Testing the pair occupations of four fermion modes

Let pᵢ = ⟨nᵢ⟩ and pᵢⱼ = ⟨nᵢnⱼ⟩, in percent. Does any state, with any mixture of particle numbers, have these values?
  (a) p₁ = 80, p₂ = 25, p₃ = 50, p₄ = 25, p₁₂ = 5, p₁₃ = 30, p₁₄ = 20, p₂₃ = 15, p₂₄ = 0, p₃₄ = 10
  (b) p₁ = 46, p₂ = 84, p₃ = 46, p₄ = 40, p₁₂ = 30, p₁₃ = 20, p₁₄ = 26, p₂₃ = 40, p₂₄ = 30, p₃₄ = 0
  (c) p₁ = 20, p₂ = 45, p₃ = 40, p₄ = 35, p₁₂ = 5, p₁₃ = 0, p₁₄ = 5, p₂₃ = 10, p₂₄ = 15, p₃₄ = 0
  (d) p₁ = 40, p₂ = 40, p₃ = 55, p₄ = 60, p₁₂ = 25, p₁₃ = 10, p₁₄ = 25, p₂₃ = 30, p₂₄ = 20, p₃₄ = 25

(a) A two-body density matrix must obey the N-representability conditions D, G and Q. Their diagonal parts say that a pair's four outcomes have nonnegative probabilities, pᵢⱼ, pᵢ − pᵢⱼ, pⱼ − pᵢⱼ and 100 − pᵢ − pⱼ + pᵢⱼ:
modes | both | first only | second only | neither
1 2 | 5 | 75 | 20 | 0
1 3 | 30 | 50 | 20 | 0
1 4 | 20 | 60 | 5 | 15
2 3 | 15 | 10 | 35 | 40
2 4 | 0 | 25 | 25 | 50
3 4 | 10 | 40 | 15 | 35
For three modes, the unknown ⟨nᵢnⱼnₖ⟩ cancels between opposite outcomes. All three agree with probability 100 − pᵢ − pⱼ − pₖ + pᵢⱼ + pᵢₖ + pⱼₖ (the T1 condition), and i alone differs with pᵢ − pᵢⱼ − pᵢₖ + pⱼₖ (T2):
modes | agree | each alone differs
1 2 3 | −5 | 60, 35, 10
1 2 4 | −5 | 55, 40, 10
1 3 4 | 5 | 40, 30, 25
2 3 4 | 25 | 20, 25, 30

The negative entry for modes 1, 2 and 3 rules them out. In another form, X = n₁ + n₂ + n₃ − 1 is a whole number, so X(X − 1)/2 ≥ 0. As n² = n, its mean in percent would be
  100 − p₁ − p₂ − p₃ + p₁₂ + p₁₃ + p₂₃ = 100 − 80 − 25 − 50 + 5 + 30 + 15 = −5,
so no state has these values.

(b) For pairs:
modes | both | first only | second only | neither
1 2 | 30 | 16 | 54 | 0
1 3 | 20 | 26 | 26 | 28
1 4 | 26 | 20 | 14 | 40
2 3 | 40 | 44 | 6 | 10
2 4 | 30 | 54 | 10 | 6
3 4 | 0 | 46 | 40 | 14
For triples:
modes | agree | each alone differs
1 2 3 | 14 | 36, 34, 16
1 2 4 | 16 | 20, 50, 14
1 3 4 | 14 | 0, 52, 34
2 3 4 | 0 | 14, 36, 50

All pass, and a mixture of occupations has these values: 14% 0100, 14% 0101, 26% 0110, 10% 1001, 6% 1010, 16% 1101, 14% 1110.

(c) For pairs:
modes | both | first only | second only | neither
1 2 | 5 | 15 | 40 | 40
1 3 | 0 | 20 | 40 | 40
1 4 | 5 | 15 | 30 | 50
2 3 | 10 | 35 | 30 | 25
2 4 | 15 | 30 | 20 | 35
3 4 | 0 | 40 | 35 | 25
For triples:
modes | agree | each alone differs
1 2 3 | 10 | 25, 30, 35
1 2 4 | 25 | 25, 30, 20
1 3 4 | 10 | 15, 45, 30
2 3 4 | 5 | 20, 45, 30

All pass. But X = n₁ + n₂ + n₃ + n₄ − 1 is a whole number, so X(X − 1)/2 ≥ 0. Its mean in percent would be
  100 − p₁ − p₂ − p₃ − p₄ + p₁₂ + p₁₃ + p₁₄ + p₂₃ + p₂₄ + p₃₄ = 100 − 20 − 45 − 40 − 35 + 5 + 5 + 10 + 15 = −5,
so no state has these values.

(d) For pairs:
modes | both | first only | second only | neither
1 2 | 25 | 15 | 15 | 45
1 3 | 10 | 30 | 45 | 15
1 4 | 25 | 15 | 35 | 25
2 3 | 30 | 10 | 25 | 35
2 4 | 20 | 20 | 40 | 20
3 4 | 25 | 30 | 35 | 10
For triples:
modes | agree | each alone differs
1 2 3 | 30 | 35, −5, 40
1 2 4 | 30 | 10, 20, 40
1 3 4 | 5 | 30, 45, 20
2 3 4 | 20 | 15, 20, 45

The negative entry for modes 1, 2 and 3 rules them out. In another form, X = n₁ − n₂ + n₃ is a whole number, so X(X − 1)/2 ≥ 0. Its mean in percent would be
  p₂ − p₁₂ + p₁₃ − p₂₃ = 40 − 25 + 10 − 30 = −5,
so no state has these values.